A gap by homotopy, when a simple bound is too crude: two C–H σ bonds and one Si–C σ bond of the molecule [SiH3]CCl

The molecule CH₅ClSi (SMILES [SiH3]CCl). Bond lengths in Å: Si–C 1.91; C–H7, C–H8 1.09. We keep 6 electrons in 6 delocalized RHF/cc-pVDZ orbitals, named by their main parts, and freeze the other 36. Filled in the mean field: 1 = σ(C–H7) + σ(C–H8) + σ(Si–C), 2 = σ(C–H7) − σ(C–H8), 3 = σ(C–H7) + σ(C–H8) − σ(Si–C). Empty: 4 = σ*(Si–C), 5 = σ*(C–H7) − σ*(C–H8), 6 = σ*(C–H7) + σ*(C–H8).
H = Σ h_pq E_pq + ½ Σ (pq|rs) (E_pq E_rs − δ_qr E_ps), where E_pq = a†_p↑ a_q↑ + a†_p↓ a_q↓. It is defined by these rounded integrals, in millihartree, with h_pq = h_qp and (pq|rs) = (qp|rs) = (rs|pq). Any others are small, and are set to zero.
h11 = −3226, h22 = −2865, h33 = −2748, h44 = −1774, h55 = −2150, h66 = −2106, h13 = −33, h14 = 296, h16 = −285, h25 = −312, h34 = −345, h36 = −239, h46 = 52
(11|11) = 558, (11|22) = 518, (11|33) = 478, (11|44) = 373, (11|55) = 508, (11|66) = 517, (22|22) = 530, (22|33) = 435, (22|44) = 333, (22|55) = 519, (22|66) = 503, (33|33) = 510, (33|44) = 408, (33|55) = 447, (33|66) = 429, (44|44) = 398, (44|55) = 348, (44|66) = 320, (55|55) = 543, (55|66) = 505, (66|66) = 549
(12|12) = 134, (13|13) = 97, (14|14) = 43, (15|15) = 49, (16|16) = 76, (23|23) = 33, (24|24) = 12, (25|25) = 114, (26|26) = 64, (34|34) = 68, (35|35) = 35, (36|36) = 49, (45|45) = 23, (46|46) = 16, (56|56) = 98
(11|13) = 26, (11|14) = −72, (11|16) = 71, (11|25) = 55, (11|34) = 80, (11|36) = 50, (11|46) = −20, (22|13) = 45, (22|14) = −55, (22|16) = 30, (22|25) = 39, (22|34) = 78, (22|36) = 33, (22|46) = −20, (33|13) = −45, (33|14) = −54, (33|16) = 55, (33|25) = 77, (33|34) = 56, (33|36) = 54, (33|46) = 10, (44|13) = −65, (44|14) = −44, (44|16) = 44, (44|25) = 75, (44|34) = 16, (44|36) = 30, (44|46) = 15, (55|13) = 28, (55|14) = −64, (55|16) = 30, (55|25) = 55, (55|34) = 91, (55|36) = 37, (55|46) = −16, (66|13) = 75, (66|14) = −47, (66|16) = 57, (66|25) = 14, (66|34) = 82, (66|36) = 53, (66|46) = −21
(12|15) = −3, (12|23) = 39, (12|24) = −8, (12|26) = −52, (12|35) = −51, (12|45) = −42, (12|56) = 94, (13|14) = 19, (13|16) = 5, (13|25) = −46, (13|34) = 13, (13|36) = 8, (13|46) = −13, (14|16) = −25, (14|25) = −41, (14|34) = −39, (14|36) = −17, (14|46) = 7, (15|23) = −24, (15|24) = −19, (15|26) = 39, (15|35) = 7, (15|45) = −9, (15|56) = −31, (16|25) = 59, (16|34) = 15, (16|36) = 49, (16|46) = 3, (23|24) = 9, (23|26) = −24, (23|35) = −8, (23|45) = −4, (23|56) = 44, (24|26) = −10, (24|35) = 3, (24|45) = 10, (24|56) = 6, (25|34) = 25, (25|36) = 50, (25|46) = 16, (26|35) = 35, (26|45) = 15, (26|56) = −60, (34|36) = 26, (34|46) = −6, (35|45) = 23, (35|56) = −39, (36|46) = 12, (45|56) = −26

The aim is a proved window on the lowest singlet level of one symmetry, starting from an operator below H whose levels can be written down. The exact low levels and their states were computed first, by diagonalization. No proof relies on them, but they were used to pose the problem, and help to choose the symmetry, where to start, which bounds to try or keep and when to stop. A ket such as |22ud00⟩ is the normalized, spin-adapted configuration with those occupations n1, n2, …, where u and d are single electrons that raise and lower the running spin by ½ (Condon–Shortley phases, creators in orbital order). Numbers are shown rounded, so 0.00 need not be exactly zero, and bounds are rounded outwards. Any number whose inputs aren't all shown comes from unrounded values, and a list of the lowest or largest may stop within a tie.

Setting up
Every term of H conserves the parity of n2 + n5. E₁ ≤ E₂ ≤ … are the levels of H on the 95 singlet configurations of 6 electrons with n2 + n5 even.
Measure energies from ⟨222000|H|222000⟩ = 2h11 + 2h22 + 2h33 + (11|11) + (22|22) + (33|33) + 4(11|22) + 4(11|33) + 4(22|33) − 2(12|12) − 2(13|13) − 2(23|23) = −2·3226 − 2·2865 − 2·2748 + 558 + 530 + 510 + 4·518 + 4·478 + 4·435 − 2·134 − 2·97 − 2·33 = −10884. The mean field of |222000⟩, F_pq = h_pq + Σ_r n_r [(pq|rr) − ½(pr|rq)], has F11 = −907, F22 = −596, F33 = −542, F44 = 331, F55 = 600 and F66 = 603, with the rest at most 2 in size.
The lowest diagonal energies:
  |222000⟩ at 0
  ⟨22ud00|H|22ud00⟩ = F44 − F33 − (33|44) + 2(34|34) = 331 + 542 − 408 + 2·68 = 601
  ⟨22u00d|H|22u00d⟩ = F66 − F33 − (33|66) + 2(36|36) = 603 + 542 − 429 + 2·49 = 814
  |2u20d0⟩ at 905, |u22d00⟩ at 951

A trial state for E₁
Let ψ be the normalized lowest state in a trial space of selected configurations, with the mean μ (an upper bound), the residual r = (H − μ)ψ and the variance σ² = |r|². Select |222000⟩. Then μ = 0.0 and σ² = 75300. Adding a configuration f, with residual r and Δ = H_ff − μ, should lower μ by the second-order gain √(Δ²/4 + r²) − Δ/2 ≈ r²/Δ. Each addition cancels its share of σ², but brings new residuals.
Candidates to add:
  |220200⟩: r = 68, Δ = 1158, gain 4.0, share 6%
  |2ud0ud⟩: r = −85, Δ = 1645, gain 4.4, share 10%
  |202020⟩: r = 114, Δ = 1617, gain 8.0, share 17%
  |202002⟩: r = 64, Δ = 1593, gain 2.6, share 5%
  |u2d002⟩: r = −69, Δ = 2012, gain 2.4, share 6%
  |ud2ud0⟩: r = 60, Δ = 1833, gain 2.0, share 5%
  |ud20ud⟩: r = −98, Δ = 2065.5, gain 4.6, share 13%
  |022002⟩: r = 76, Δ = 2211, gain 2.6, share 8%
Add all but |202002⟩ and |ud2ud0⟩, the best six of these for μ. Then μ = −28.0 and σ² = 27100. Choosing by gain gives μ = −27.4, σ² = 29200. If the first level is E and the second is at least β > μ, then ⟨(H − E)(H − β)⟩ ≥ 0 gives Temple's bound E ≥ μ − σ²/(β − μ), whose last term is the loss.

Dropping every square
For any occupations ν, put ρ_pp = n_p − ν_p and, for p < q, ρ_pq = E_pq + E_qp. With a and b running over these pairs, H = c + Σ u_a ρ_a + W, where W = ½ Σ (a|b) ρ_a ρ_b and u_pq = h_pq + Σ_r [ν_r (pq|rr) − ½(pr|rq)]. Any part of W with a positive definite matrix is a sum of squares and can be dropped, as in Onsager's argument.
Take ν from |222000⟩, so that u_pq = F_pq + ½ Σ_r (ν_r − 1)(pr|rq):
  u11 = −907 + ½(558 + 134 + 97 − 43 − 49 − 76) = −596.5
  u22 = −596 + ½(134 + 530 + 33 − 12 − 114 − 64) = −342.5
  u33 = −542 + ½(97 + 33 + 510 − 68 − 35 − 49) = −298
  u44 = 331 + ½(43 + 12 + 68 − 398 − 23 − 16) = 174
  u55 = 600 + ½(49 + 114 + 35 − 23 − 543 − 98) = 367
  u66 = 603 + ½(76 + 64 + 49 − 16 − 98 − 549) = 366
  u13 = 0.5, u14 = −7.5, u16 = −3, u25 = 13.5, u34 = 15.5, u36 = 13.5, u46 = 12.5
There W has the mean ½ Σ (pq|pq)⟨ρ_pq²⟩ = 43 + 49 + 76 + 12 + 114 + 64 + 68 + 35 + 49 = 510, so c = −510. The rounded matrix (a|b) is positive definite, by an exact check, once 1 is added to each (pq|pq) with p < q. As ρ_pq² ≤ 4, this shows that W ≥ −½·1·4·15 = −30. That leaves the one-electron operator 1934 + Σ u_pq E_pq. Rotating the orbitals within each symmetry to diagonalize u turns its diagonal into −596.6, −342.8, −298.8, 173.7, 367.3 and 367.1. The lowest fillings in this sector:
  222000, one singlet: 1934 − 2·596.6 − 2·342.76 − 2·298.76 = −542.2
  221100, one singlet: −542.2 + 298.8 + 173.7 = −69.7
  221001, one singlet: −542.2 + 298.8 + 367.1 = 123.7
  212010, one singlet: −542.2 + 342.76 + 367.26 = 167.8
  122100, one singlet: −542.2 + 596.6 + 173.7 = 228.1
  220200, one singlet: −542.2 + 2·298.76 + 2·173.7 = 402.7
  122001, one singlet: −542.2 + 596.6 + 367.1 = 421.5
So E₁ ≥ −543, E₂ ≥ −70, E₅ ≥ 228 and E₆ ≥ 402. With β = −70, which isn't above μ, there's no bound yet.

Putting the squares back gradually
Call that one-electron operator B. As V = H − B ≥ 0, every level of H(s) = B + sV rises with s. So start from a level of B that is high enough, and raise s, so that the level below rises towards it. A lower bound on that level there holds for all larger s, which leaves one level fewer to follow (Goerisch's and Plum's homotopy).
The eigenvalues θ₁ ≤ θ₂ ≤ … of H in a trial space of selected configurations (Ritz values) bound the levels from above. Their unit vectors φ_k, with the largest coefficient positive, have residuals r_k = (H − θ_k)φ_k outside that space. Lehmann's bound is Temple's for m states at once. If level m + 1 is at least β > θ_m, then levels 1 to m are at least the eigenvalues, in order, of the matrix L_kl = θ_k δ_kl − r_k·r_l/√((β − θ_k)(β − θ_l)). For every s, select the 64 configurations with at most three electrons moved from |222000⟩. Each bound is L's top eigenvalue. At each stage, scan all the remaining s up to 1, in steps of 0.02, and take the one with the highest bound plus 15s, which favours long steps. The rows show that s, up to two others near it and the one nearest the estimate. The homotopy was run from each of B's levels 3 to 8, in each of three trial spaces. The run below was picked, among those of at most four stages that raise s at least twice, for a wide gap at a low cost. A run with more stages reached β = 418 (computed).
At s = 0, θ₅ = 228 belongs to 1.00|u22d00⟩ − 0.07|u2200d⟩ + …, in which ⟨V⟩ = 736. So it should reach β = 402 near s = 174/736 = 0.24. From the scan:
  s = 0.2: θ₅ = 373.1, L55 = 373.14 − 8.35/28.9 = 372.85, level 5 ≥ 372
  s = 0.22: θ₅ = 387.4, L55 = 387.42 − 11.0/14.6 = 386.7, level 5 ≥ 386
  s = 0.24: θ₅ = 401.7, L55 = 401.666 − 14.35/0.334 = 358.7, level 5 ≥ 358
  s = 0.26: θ₅ = 415.9, too far
Take s = 0.22, so E₅ ≥ 386.
At s = 0.22, θ₄ = 329 belongs to 0.96|2u20d0⟩ + 0.21|22u00d⟩ + …, in which ⟨V⟩ = 724. So it should reach β = 386 near s = 0.22 + 57/724 = 0.30. From the scan:
  s = 0.22: θ₄ = 328.9, L44 = 328.9 − 16.3/57.1 = 328.6, level 4 ≥ 328
  s = 0.28: θ₄ = 372.1, L44 = 372.1 − 28.9/13.9 = 370.0, level 4 ≥ 370
  s = 0.3: θ₄ = 386.4, too far
Take s = 0.28, so E₄ ≥ 370.
At s = 0.28, θ₃ = 310 belongs to 0.96|22u00d⟩ − 0.26|2u20d0⟩ + …, in which ⟨V⟩ = 642. So it should reach β = 370 near s = 0.28 + 60/642 = 0.37. From the scan:
  s = 0.3: θ₃ = 323.1, L33 = 323.1 − 16.7/46.9 = 322.7, level 3 ≥ 322
  s = 0.36: θ₃ = 361.2, L33 = 361.23 − 29.5/8.77 = 357.9, level 3 ≥ 357
  s = 0.38: θ₃ = 373.8, too far
Take s = 0.36, so E₃ ≥ 357.
At s = 0.36, θ₂ = 164 belongs to 0.99|22ud00⟩ − 0.11|22u00d⟩ + …, in which ⟨V⟩ = 628. So it should reach β = 357 near s = 0.36 + 193/628 = 0.67. From the scan:
  s = 0.56: θ₂ = 287.8, L22 = 287.8 − 145/69.2 = 285.7, level 2 ≥ 285
  s = 0.64: θ₂ = 336.3, L22 = 336.3 − 253/20.7 = 324.1, level 2 ≥ 324
  s = 0.66: θ₂ = 348.3, L22 = 348.3 − 287/8.70 = 315.3, level 2 ≥ 315
  s = 0.68: θ₂ = 360.3, too far
Take s = 0.64, so E₂ ≥ 324.

Closing the window on E₁
With β = 324, E₁ ≥ −28.0 − 27100/352 = −105. From here, aim for a window of at most 10 on E₁.

Improving the trial state for E₁
The largest |r| are 62 on |ud2ud0⟩, 60 on |202002⟩ and 59 on |u2d200⟩. Totals above each cut:
  above 50: four configurations, gain 8.0, share 51%
  above 30: 11 configurations, gain 13, share 87%
  above 10: 20 configurations, gain 15, share 98%
  above 5: 26 configurations, gain 15, share 99.1%
This step's goal is to bring the window on E₁ below 9.2. Of the cuts on |r| that were tried (50, 30, 20 and 10), take the highest that meets the goal. Add all above 10, and then any whose new residuals are above it, which takes the trial space from seven to 35 configurations. Then μ = −43.10 and σ² = 743. So E₁ ≥ −43.10 − 743/367 = −45.13.

Result
So E₁ lies in [−45.13, −43.1], a window of 2.03. Diagonalization gives E₁ = −43.370 and E₂ = 548 (computed).

A second case: one Si–C σ bond and one Si–H σ bond of the molecule [SiH3]CCl with its Si–C bond stretched to 3.25 Å

The molecule CH₅ClSi (SMILES [SiH3]CCl), with its Si–C bond stretched from 1.91 to 3.25 Å. Bond lengths in Å: Si–H6 1.47. We keep 4 electrons in 4 localized RHF/6-31G* orbitals, and freeze the other 38. Filled in the mean field: 1 = σ(Si–C), 2 = σ(Si–H6). Empty: 3 = σ*(Si–C), 4 = σ*(Si–H6).
Now H has these integrals:
h11 = −1194, h22 = −1597, h33 = −1036, h44 = −923, h12 = −24, h13 = −43, h14 = −44, h23 = −24, h24 = 35, h34 = −64
(11|11) = 416, (11|22) = 210, (11|33) = 349, (11|44) = 222, (22|22) = 587, (22|33) = 260, (22|44) = 496, (33|33) = 341, (33|44) = 266, (44|44) = 467
(12|12) = 6, (13|13) = 120, (14|14) = 11, (23|23) = 15, (24|24) = 117, (34|34) = 18
(11|12) = 9, (11|13) = −81, (11|14) = −11, (11|23) = 19, (11|24) = 24, (11|34) = 24, (22|12) = −10, (22|13) = 66, (22|14) = 34, (22|23) = −8, (22|24) = −79, (22|34) = −3, (33|12) = 7, (33|13) = −25, (33|14) = −4, (33|23) = 8, (33|24) = 33, (33|34) = 10, (44|12) = −6, (44|13) = 65, (44|14) = 27, (44|23) = −2, (44|24) = −70, (44|34) = −6
(12|13) = 6, (12|14) = 4, (12|23) = 9, (12|24) = 14, (12|34) = 7, (13|14) = 17, (13|23) = −1, (13|24) = 13, (13|34) = −12, (14|23) = 6, (14|24) = −7, (14|34) = 8, (23|24) = 3, (23|34) = 14, (24|34) = 2

The aim is a proved window on the lowest singlet level, starting from an operator below H whose levels can be written down. Again the exact levels and states were used to pose the problem, and help to choose where to start, which bounds to try or keep and when to stop.

Setting up
E₁ ≤ E₂ ≤ … are the levels of H on the 20 singlet configurations of 4 electrons.
Measure energies from ⟨2200|H|2200⟩ = 2h11 + 2h22 + (11|11) + (22|22) + 4(11|22) − 2(12|12) = −2·1194 − 2·1597 + 416 + 587 + 4·210 − 2·6 = −3751. The mean field of |2200⟩ has F11 = −364, F22 = −596, F33 = 47, F44 = 385, F12 = −25 and F34 = −42, with the rest at most 1 in size.
The lowest diagonal energies:
  |2200⟩ at 0
  ⟨u2d0|H|u2d0⟩ = F33 − F11 − (11|33) + 2(13|13) = 47 + 364 − 349 + 2·120 = 302 (σ(Si–C) → σ*(Si–C))
  ⟨2ud0|H|2ud0⟩ = F33 − F22 − (22|33) + 2(23|23) = 47 + 596 − 260 + 2·15 = 413 (σ(Si–H6) → σ*(Si–C))
  ⟨0220|H|0220⟩ = 2F33 − 2F11 + (11|11) + (33|33) − 4(11|33) + 2(13|13) = 2·47 + 2·364 + 416 + 341 − 4·349 + 2·120 = 423 (σ(Si–C)² → σ*(Si–C)²)
  |ud20⟩ at 528, |u20d⟩ at 549

A trial state for E₁
Select |2200⟩. Then μ = 0.0 and σ² = 29600.
Candidates to add:
  |2002⟩ (σ(Si–H6)² → σ*(Si–H6)²): r = 117, Δ = 1266, gain 11, share 46%
  |0220⟩: r = 120, Δ = 423, gain 32, share 49%
  |02ud⟩: r = 24, Δ = 849, gain 0.68, share 2%
Add |2002⟩ and |0220⟩, the best two of these for μ. Then μ = −41.47 and σ² = 4940.

Dropping every square
Take ν from |2200⟩, so that u_pq = F_pq + ½ Σ_r (ν_r − 1)(pr|rq):
  u11 = −364 + ½(416 + 6 − 120 − 11) = −218.5
  u22 = −596 + ½(6 + 587 − 15 − 117) = −365.5
  u33 = 47 + ½(120 + 15 − 341 − 18) = −65
  u44 = 385 + ½(11 + 117 − 18 − 467) = 206.5
  u13 = −1 + ½(−81 + 9 + 25 − 8) = −28.5
  u12 = −21.5, u14 = −7, u23 = −6, u24 = −9.5, u34 = −34
There W has the mean ½ Σ (pq|pq)⟨ρ_pq²⟩ = 120 + 11 + 15 + 117 = 263, so c = −263. The rounded matrix (a|b) is positive definite, by an exact check, once 1.5 is added to each (pq|pq) with p < q. As ρ_pq² ≤ 4, this shows that W ≥ −½·1.5·4·6 = −18. That leaves the one-electron operator 887 + Σ u_pq E_pq. Rotating the orbitals to diagonalize u turns its diagonal into −220.5, −369.1, −63.7 and 210.8. The lowest fillings in this sector:
  2200, one singlet: 887 − 2·220.5 − 2·369.15 = −292.3
  1210, one singlet: −292.3 + 220.5 − 63.7 = −135.5
  2110, one singlet: −292.3 + 369.1 − 63.7 = 13.1
  0220, one singlet: −292.34 + 2·220.523 − 2·63.68 = 21.35
  1201, one singlet: −292.3 + 220.5 + 210.8 = 139.0
So E₁ ≥ −293, E₂ ≥ −136, E₃ ≥ 13 and E₄ ≥ 21. With β = −136, which isn't above μ, there's no bound yet.

Putting the squares back gradually
For every s, select the 19 configurations with at most three electrons moved from |2200⟩. The homotopy was run from each of B's levels 3 to 8, in each of two trial spaces. The run below was picked, among those of at most four stages that raise s at least twice, for a wide gap at a low cost.
At s = 0, θ₃ = 13 belongs to 0.96|2ud0⟩ − 0.18|ud20⟩ + …, in which ⟨V⟩ = 367. So it should reach β = 21 near s = 8/367 = 0.02. From the scan:
  s = 0: θ₃ = 13.1, L33 = 13.13 − 0.000486/7.87 = 13.1, level 3 ≥ 13
  s = 0.02: θ₃ = 20.4, L33 = 20.415 − 0.00885/0.585 = 20.4, level 3 ≥ 20
  s = 0.06: θ₃ = 34.7, too far
Take s = 0.02, so E₃ ≥ 20.
At s = 0.02, θ₂ = −127 belongs to 0.92|u2d0⟩ + 0.24|0220⟩ + …, in which ⟨V⟩ = 442. So it should reach β = 20 near s = 0.02 + 147/442 = 0.35. From the scan:
  s = 0.28: θ₂ = −12.6, L22 = −12.6 − 9.86/32.6 = −12.9, level 2 ≥ −13
  s = 0.34: θ₂ = 12.7, L22 = 12.72 − 3.12/7.28 = 12.3, level 2 ≥ 12
  s = 0.36: θ₂ = 21.0, too far
Take s = 0.34, so E₂ ≥ 12.

Closing the window on E₁
With β = 12, E₁ ≥ −41.47 − 4940/53.5 = −134. From here, aim for a window of at most 10 on E₁.

Improving the trial state for E₁
The largest |r| are 45 on |02ud⟩, 40 on |0022⟩ and 21 on |u2d0⟩. Totals above each cut:
  above 30: two configurations, gain 3.2, share 73%
  above 20: three configurations, gain 4.5, share 82%
  above 10: six configurations, gain 5.2, share 95%
  above 5: 10 configurations, gain 5.4, share 99%
This step's goal is to bring the window on E₁ below 9.2. Of the cuts on |r| that were tried (30, 20 and 10), take the highest that meets the goal. Add all above 10, and then any whose new residuals are above it, which takes the trial space from three to 11 configurations. Then μ = −46.9 and σ² = 275. So E₁ ≥ −46.9 − 275/58.9 = −51.6.

Result
So E₁ lies in [−51.6, −46.9], a window of 4.7. Diagonalization gives E₁ = −47.23 and E₂ = 251 (computed).